Frustrating spins 1 on a 7-site fragment of the triangular lattice

All 7 sites have spin s = 1. H = Σ J Sᵢ·Sⱼ over 10 bonds:
J = 2 on 1–2, 3–4, 4–5, 6–7
J = 1 on 2–3, 4–6, 5–7
J = x on 1–3, 3–5, 5–6
As x rises from 0, bound the first point x* at which the ground state's total spin changes.

Bounds are rounded outwards (lower ones down, upper ones up), and the intercepts and slopes of the states' lines are rounded up. Percentages come from the printed bounds.

Write H = A + xB. For x ≤ 0, Lieb–Mattis applies to the sublattices {1,3,5,6} and {2,4,7}, of spins 4×1 = 4 and 3×1 = 3, so S = 1. Let E be the lowest energy with S = 1, and F that of the other 7 sectors. Certified diagonalization (<0.1 s) gives, at x = 0:
S | multiplets | energy ≥ | slope ⟨B⟩ ≤
0 | 36 | −14.516 | 1.702
1 | 91 | −15.761 | 2.586
2 | 105 | −13.564 | 2.726
3 | 84 | −10.751 | 2.689
4 | 49 | −6.751 | 2.841
The 3 sectors left out have energy ≥ −2.068.

Split B into solvable pieces, with S(…) summing spins:
  S₅·S(3,6) ≥ −1×(2 + 1) = −3
  S₁·S₃ ≥ −1×(1 + 1) = −2
So B ≥ −3 − 2 = −5. By Weyl, F ≥ −14.516 − 5x while E's state at x = 0 gives E ≤ −15.76 + 2.586x, so x* ≥ 1.244/7.586 ≥ 0.163.

E and F are concave, so they lie above their chords and below their states' lines ⟨A⟩ + x⟨B⟩. The spin holds while one of E's lines is under F's chords, and has changed once one of F's lines is under E's chords. A coarse scan first finds the spin changed at x = 1, so start there.
x = 1: E ≥ −13.432 with line −15.182 + 1.752x, and F ≥ −13.473 (S = 0) with line −12.646 − 0.825x.
  −15.182 + 1.752x minus F's chord is −0.666 at 0 and 0.043 at 1, so x* ≥ 1×0.666/0.709 ≥ 0.939.
  −12.646 − 0.825x minus E's chord is 3.115 at 0 and −0.039 at 1, so x* ≤ 1×3.115/3.154 ≤ 0.988.
x = 0.95: E ≥ −13.523 with line −15.302 + 1.874x, and F ≥ −13.436 (S = 0) with line −12.8 − 0.667x.
  [0, 0.95] is safe: at worst, at 0.95, −13.521 < −13.436.
  −15.302 + 1.874x minus F's chord is −0.0857 at 0.95 and 0.045 at 1, so x* ≥ 0.95 + 0.05×0.0857/0.1307 ≥ 0.9827.
  −12.646 − 0.825x minus E's chord is 0.09325 at 0.95 and −0.039 at 1, so x* ≤ 0.95 + 0.05×0.09325/0.13225 ≤ 0.9853.

So 0.9827 ≤ x* ≤ 0.9853. The width is 0.26% of the lower end, and Weyl's bound reached 17% of that end. To first order in x, S = 0 would cross at (−14.516 + 15.761)/(2.586 − 1.702) ≈ 1.41. Classical spins start to cant near 0.667. Further diagonalization finds a ground state with S = 0 at x = 0.988, 1, 1.5 and 2; S = 1 at x = 3, 5 and 10.